Lower bounds from spin-reflection positivity for a sawtooth ring of 6 triangles in the attractive Hubbard model

The 12 sites have one orbital each, and the 18 bonds are 1–2–3–4–5–6, 1–6, 1–7, 1–8, 2–7, 2–9, 3–9, 3–10, 4–10, 4–11, 5–11, 5–12, 6–8 and 6–12. The Hamiltonian is H = −t Σ hᵢⱼ + U Σ nᵢ↑nᵢ↓, where hᵢⱼ = Σσ (c†ᵢσ cⱼσ + h.c.) hops along a bond. Here t = 1 and U = −6, so energies are in units of t.

E(N) is the lowest energy of this finite lattice model with N electrons. We certify E(4) and its even neighbours.

Bounds are rounded outwards (lower ones down, upper ones up), unless marked ≈. Differences and percentages come from the printed numbers, and errors marked < are rounded up.

Every multiplet of 4 electrons has a state with two of each spin. Its amplitudes form a 66×66 matrix W, indexed by the up and down occupations a and b. H acts as L(W) = TW + WT + D∘W, where T is the one-body operator for two spinless fermions, ∘ multiplies entries and D(a, b) = −6a·b. So D is minus a Gram matrix.

Replacing a Hermitian W by |W| can't raise that term and changes no other, so some lowest state has W₀ ⪰ 0 (Lieb). If W ≻ 0 and L(W) ⪰ eW, then E(4) tr(W₀W) = tr(W₀L(W)) ≥ e tr(W₀W). This matrix form of Barta's bound needs only 66×66 factorizations for 4,356 amplitudes. The one-electron levels are −3.236, −2.303 (twice), −0.618 (twice), 0, 1.236, 1.303 (twice), 1.618 (twice) and 2. W = 1 has L(W) = 2T − 12, so the lowest two give e ≈ 2×(−5.539) − 12 = −23.078. The best determinant found gives −15.17657 and a converged Lanczos vector −16.60169. Errors below are measured from the latter, as shares of the correlation energy between the two, 1.42512.

The matrix exp(−βT) is a number-projected BCS state, and multiplying its entries by exp(−gD), a Gutzwiller factor, keeps it positive. With tr W² = 1 and δ = 10⁻⁷ added to the diagonal, the largest e and the Rayleigh quotient bracket E(4) (a dash is below −100):

β | g = 0 | g = 0.05 | g = 0.1 | g = 0.2 | g = 0.3
0.15 | [−19.4, −14.7] | [−20.1, −14.1] | [−20.7, −13.6] | [−21.7, −12.9] | [−22.3, −12.5]
0.3 | [−17.52, −15.91] | [−18.2, −15.5] | [−19.0, −15.0] | [−20.4, −13.8] | [−21.5, −13.1]
0.4 | [−27, −16.02] | [−17.35, −16.02] | [−18.2, −15.61] | [−19.8, −14.4] | [−21.0, −13.4]
0.7 | [−99, −15.3] | [−28, −16.15] | [−17.35, −16.38] | [−18.5, −15.5] | [−20.0, −14.2]
1.5 | [–, −14.2] | [−40, −15.4] | [−23.4, −16.25] | [−19.7, −16.17] | [−19.3, −14.9]
3 | [–, −13.9] | [−48, −15.1] | [−31, −16.03] | [−23.7, −16.18] | [−21.2, −15.0]

The best lower bound here, at β = 0.7 and g = 0.1, errs by 53%, and the best upper bound, at the same point, by 16%. Lanczos vectors grown from W = 1 needn't be positive, so δ is tuned for their lower bounds.

steps | least eigenvalue of W | δ | E(4) ≥ | error | E(4) ≤ | error
4 | 0.01 | 0.1 | −17.78 | 83% | −16.241 | 25%
8 | 0.003 | 0.03 | −17.42 | 57% | −16.5947 | 0.49%
12 | 0.005 | 0.001 | −16.676 | 5.2% | −16.60156 | 0.0091%
16 | 0.005 | 3×10⁻⁴ | −16.613 | 0.79% | −16.60169 | <0.0008%

After 43 Lanczos steps, W's eigenvalues begin 0.572, 0.572, 0.245, 0.201 and 0.192. With δ = 10⁻⁷ it proves −16.60170 ≤ E(4) ≤ −16.60169, in 0.01 s. Other sectors go the same way.

N | size of W | free electrons | E(N) ≥ | E(N) ≤ | E(N) − E(N − 2)
2 | 12 | −6.472 | −8.4945 | −8.4944 | –
4 | 66 | −11.078 | −16.6017 | −16.6016 | [−8.1073, −8.1071]
6 | 220 | −15.684 | −24.2597 | −24.2596 | [−7.6581, −7.6579]
8 | 495 | −16.920 | −30.8125 | −30.8124 | [−6.5529, −6.5527]

So at N = 4 the next pair costs 0.4490 to 0.4494 more than the last, against 0.000 for free electrons.